The transverse-field Ising model on a tetrahedron inside an eight-membered ring, at Γ = 1

With Pauli matrices on 12 sites, H = C − Γ Σ Xᵢ and C = Σ J ZᵢZⱼ over 26 bonds:
J = 2 on 1–2, 1–3, 1–4, 1–6, 2–3, 2–4, 2–6, 2–8, 3–4, 3–10, 4–10, 4–12
J = 1 on 5–6, 6–7, 7–8, 9–10, 10–11, 11–12
J = −1 on 1–5, 1–12, 2–7, 3–8, 3–9, 4–11, 5–12, 8–9
Bound the lowest energy E₀.

Bounds are rounded outwards (lower ones down, upper ones up), and the values g(b) are rounded down before they are summed. Errors come from the printed bounds.

C is least, −30, in 2 configurations, such as {3,4,6,8,9,11} down, which frustrates 1–2, 3–4. So −30 − 12×1 = −42 ≤ E₀ ≤ −30. Give each site half of its bonds' energy, of size at most ½Σ|J|. Xᵢ anticommutes with that, so E₀ ≥ −4×√(1² + 1.5²) − 2×√(1² + 2.5²) − 2×√(1² + 3²) − 2×√(1² + 5²) − 2×√(1² + 5.5²) ≥ −40.300. That ignores frustration. Sharing out only 0.4C, and bounding the rest by C's minimum, E₀ ≥ −0.6×30 − 4×√(1² + 0.6²) − 2×√(1² + 1²) − 2×√(1² + 1.2²) − 2×√(1² + 2²) − 2×√(1² + 2.2²) ≥ −37.923.

No off-diagonal element is positive, so E₀ ≥ min Hψ/ψ over configurations, for any ψ > 0 (Barta). Take ψ = r^(C/2) with r = 0.78. If flipping site i raises C by 2bᵢ, then Hψ/ψ = Σ g(bᵢ) with g(b) = −b/2 − 0.78ᵇ, which is at least −5.566 at b = 11, −5.084 at 10, −4.607 at 9, −4.138 at 8, −3.676 at 7, −3.226 at 6, −2.789 at 5, −2.371 at 4, −1.975 at 3, −1.609 at 2, −1.28 at 1, −1 at 0, −0.783 at −1, −0.644 at −2, −0.608 at −3, −0.702 at −4, −0.964 at −5, −1.441 at −6, −2.193 at −7, −3.299 at −8, −4.858 at −9, −6.997 at −10, −9.881 at −11. The worst configuration at 9 of the 26 values of C:
C | configurations | down spins of the worst | Hψ/ψ
−30 | 2 | {3,4,6,8,9,11} | 2g(7) + 4g(6) + 2g(5) + 4g(3) ≥ −33.734
−24 | 8 | {3,4,6,8,11} | 2g(7) + 2g(6) + g(5) + 2g(4) + 4g(3) + g(−3) ≥ −29.843
−20 | 4 | {1,2,5,7,10} | g(7) + 3g(6) + g(5) + g(4) + 3g(3) + 2g(1) + g(−5) ≥ −27.963
−8 | 268 | {1,2,5,7} | g(7) + g(6) + g(5) + g(4) + g(3) + g(2) + 2g(1) + 2g(−1) + g(−5) + g(−6) ≥ −22.177
2 | 406 | {6,7,10,11} | 2g(4) + 2g(3) + 2g(1) + 2g(−1) + 2g(−2) + 2g(−7) ≥ −18.492
10 | 152 | {1,2,3,4,6,8,11} | g(4) + 2g(3) + 2g(1) + 2g(−1) + g(−2) + g(−3) + g(−4) + g(−10) + g(−11) ≥ −29.279
20 | 48 | {5,7,11} | 4g(1) + 2g(−1) + g(−2) + g(−4) + g(−6) + g(−8) + 2g(−11) ≥ −32.534
22 | 30 | {5,7,9,11} | 2g(1) + 4g(−1) + 2g(−2) + 2g(−8) + 2g(−11) ≥ −33.34
26 | 2 | {5,9} | 4g(−1) + 2g(−3) + 2g(−4) + 2g(−8) + 2g(−9) ≥ −22.066
The other 17 values of C give at least −31.94, so Barta's bound is E₀ ≥ −33.734.

The eigenvector certifies −31.33820 ≤ E₀ ≤ −31.33819. It has mean X ≈ 0.22, and weight ≈ 0.85 on the 2 minima of C. Optimized Barta and Rayleigh bounds, with sizes counted after symmetry, and errors from that upper end relative to the 1.33819 that it gains below −30:
  log ψ ∝ C (1 parameter): −33.715 (178%) and −30.983 (27%)
  a weight per bond (14 parameters, 0.1 s): −31.571 (17%) and −31.134 (15%)
  + ZᵢZⱼ at distance 2 (28 parameters, 0.1 s): −31.427 (6.6%) and −31.291 (3.5%)
  + all ZᵢZⱼ (36 parameters): −31.406 (5.1%) and −31.305 (2.5%)
  + any function of each bᵢ (58 parameters, 0.8 s): −31.3459 (0.58%) and −31.3338 (0.33%)
Minimizing ⟨H⟩ subject only to ⟨O†O⟩ ≥ 0 needs no enumeration. It gives −31.522 (14%; 114 moments) with O spanned by 1 and single Paulis, −31.522 (14%; 353 moments) with bond ZZ too and −31.3401 (0.14%; 2967 moments, 8 s) with all bond strings.

The two simple lower bounds at other fields, each retuned, with wC shared out among the sites and the rest bounded by C's minimum:
Γ | w | anticommutation ≥ | r | Barta ≥ | E₀ ≤
0.25 | 0.1 | −31.99 | 0.675 | −30.51 | −30.08
3 | 1 | −53.91 | 0.8742 | −48.78 | −42.20
10 | 1 | −127.13 | 0.9529 | −124.54 | −121.49